Three lower bounds compared for a quadratic-plus-quartic potential in three dimensions

(a) A particle in three dimensions has H = −∇² + V with V = r⁴/4 + 2r² (ħ²/2m = 1). E₀ is its lowest energy with angular momentum ℓ = 3. Bound E₀ by a solvable potential, by a factorization and by Temple's inequality.
(b) As in (a), with V = 9r⁴ + 2r².

Bounds are rounded outwards (lower ones down, upper ones up), and energy variances are rounded up. Gaps, percentages and ratios of misses come from the rounded numbers as printed.

(a) Writing ψ = r³Yf(r), with Y a spherical harmonic, makes f a radial function in 9 dimensions, with ∇²f = f″ + 8f′/r and weight r⁸.

The harmonic potential V₀ = 49r²/16 has levels eₙ = (7/4)(4n + 9). Since
  V − V₀ + 289/256 = r⁴/4 − 17r²/16 + 289/256 = (1/4)(r² − 17/8)² ≥ 0
min–max gives E₀ ≥ 63/4 − 289/256 = 3743/256.

For real W(r), integrating ‖f′ + Wf‖² by parts gives H = A†A + U, with A = d/dr + W and U = V + div W − W², where div W = W′ + 8W/r (it is enough to treat f that vanish near r = 0). As A†A ≥ 0, E₀ ≥ inf U, and a number lies under U if the difference can be written with no negative term. With W = br² + ar, U = (1/4 − b²)r⁴ − 2abr³ + (2 − a²)r² + 10br + 9a, and inf U is largest near a = 1.65 and b = 0.112. For W = r²/10 + 33r/20,
  div W = r + 297/20 and W² = r⁴/100 + 33r³/100 + 1089r²/400
  U = 6r⁴/25 − 33r³/100 − 289r²/400 + r + 297/20
  U − 74/5 = 6r⁴/25 − 33r³/100 − 289r²/400 + r + 1/20 = r(r − 19/12)²(6r/25 + 43/100) + (3/80)(r − 9/8)² + 23r/3600 + 13/5120 ≥ 0
so E₀ ≥ 74/5 = 14.8.

Let E₁ be the next level in this sector. The harmonic potential V₀ = 4r² has levels eₙ = 2(4n + 9). Since
  V − V₀ + 4 = r⁴/4 − 2r² + 4 = (1/4)(r² − 4)² ≥ 0
min–max gives E₁ ≥ 26 − 4 = 22. If E₁ ≥ ρ, then (H − E₀)(H − ρ) ≥ 0, so a state of mean energy η < ρ and variance σ² gives Temple's bounds η − σ²/(ρ − η) ≤ E₀ ≤ η.

For f = φ = e^(−15r²/16), (H − 135/8)f = (r⁴/4 − 97r²/64)φ. Averaging over the normalized φ², ⟨rⁿ⁺²⟩/⟨rⁿ⟩ = 4(n + 9)/15, so ⟨r²⟩ = 12/5, ⟨r⁴⟩ = 176/25, ⟨r⁶⟩ = 9152/375 and ⟨r⁸⟩ = 36608/375. Then
  (f, (H − 135/8)f) = ⟨r⁴/4 − 97r²/64⟩ = 44/25 − 291/80 = −751/400
  ‖(H − 135/8)f‖² = ⟨r⁸/16 − 97r⁶/128 + 9409r⁴/4096⟩ = 2288/375 − 13871/750 + 103499/6400 = 14509/3840
so η = 135/8 − 751/400 = 5999/400 and σ² = 14509/3840 − (751/400)² < 0.254. Thus E₀ ≥ 5999/400 − 0.254/(22 − 5999/400) > 14.961.

So 14.961 ≤ E₀ ≤ 14.998, a gap of 0.25% of the height above the bottom of the well. Numerically (uncertified) E₀ ≈ 14.9821. On the same scale the lower bounds 14.621, 14.800 and 14.961 miss it by 2.4%, 1.2% and 0.14%, and the upper by 0.11%. Here Temple's inequality comes 0.1821/0.0211 ≈ 8.6 times closer than the factorization.

(b) The harmonic potential V₀ = 81r²/4 has levels eₙ = (9/2)(4n + 9). Since
  V − V₀ + 28/3 = 9r⁴ − 73r²/4 + 28/3 = 9(r² − 73/72)² + 47/576 ≥ 0
min–max gives E₀ ≥ 81/2 − 28/3 = 187/6.

With W = br² + a, U = (9 − b²)r⁴ + (2 − 2ab)r² + 10br − a² + 8a/r, and inf U is largest near a = 1.67 and b = 2.97. For W = 47r²/16 + 7/4,
  div W = 235r/8 + 14/r and W² = 2209r⁴/256 + 329r²/32 + 49/16
  U = 95r⁴/256 − 265r²/32 + 235r/8 − 49/16 + 14/r
  r(U − 647/20) = 95r⁵/256 − 265r³/32 + 235r²/8 − 2833r/80 + 14 = (r − 1)²[(r − 2)²(95r/256 + 285/128) + 65r/256 + 281/64] + (r − 5/6)² + 61r/3840 + 5/576 ≥ 0
so E₀ ≥ 647/20 = 32.35.

The harmonic potential V₀ = 25r² has levels eₙ = 5(4n + 9). Since
  V − V₀ + 59/4 = 9r⁴ − 23r² + 59/4 = 9(r² − 23/18)² + 1/18 ≥ 0
min–max gives E₁ ≥ 65 − 59/4 = 201/4.

For f = φ = e^(−5r²/2), (H − 45)f = (9r⁴ − 23r²)φ. Averaging over the normalized φ², ⟨rⁿ⁺²⟩/⟨rⁿ⟩ = (n + 9)/10, so ⟨r²⟩ = 9/10, ⟨r⁴⟩ = 99/100, ⟨r⁶⟩ = 1287/1000 and ⟨r⁸⟩ = 3861/2000. Then
  (f, (H − 45)f) = ⟨9r⁴ − 23r²⟩ = 891/100 − 207/10 = −1179/100
  ‖(H − 45)f‖² = ⟨81r⁸ − 414r⁶ + 529r⁴⟩ = 312741/2000 − 266409/500 + 52371/100 = 11781/80
so η = 45 − 1179/100 = 3321/100 and σ² = 11781/80 − (1179/100)² < 8.26. Thus E₀ ≥ 3321/100 − 8.26/(201/4 − 3321/100) = 174262/5325 > 32.72.

So 32.72 ≤ E₀ ≤ 33.21, a gap of 1.5% of the height above the bottom of the well. Numerically (uncertified) E₀ ≈ 32.981. On the same scale the lower bounds 31.16, 32.35 and 32.72 miss it by 5.5%, 1.9% and 0.79%, and the upper by 0.69%. Here Temple's inequality comes 0.631/0.261 ≈ 2.4 times closer than the factorization.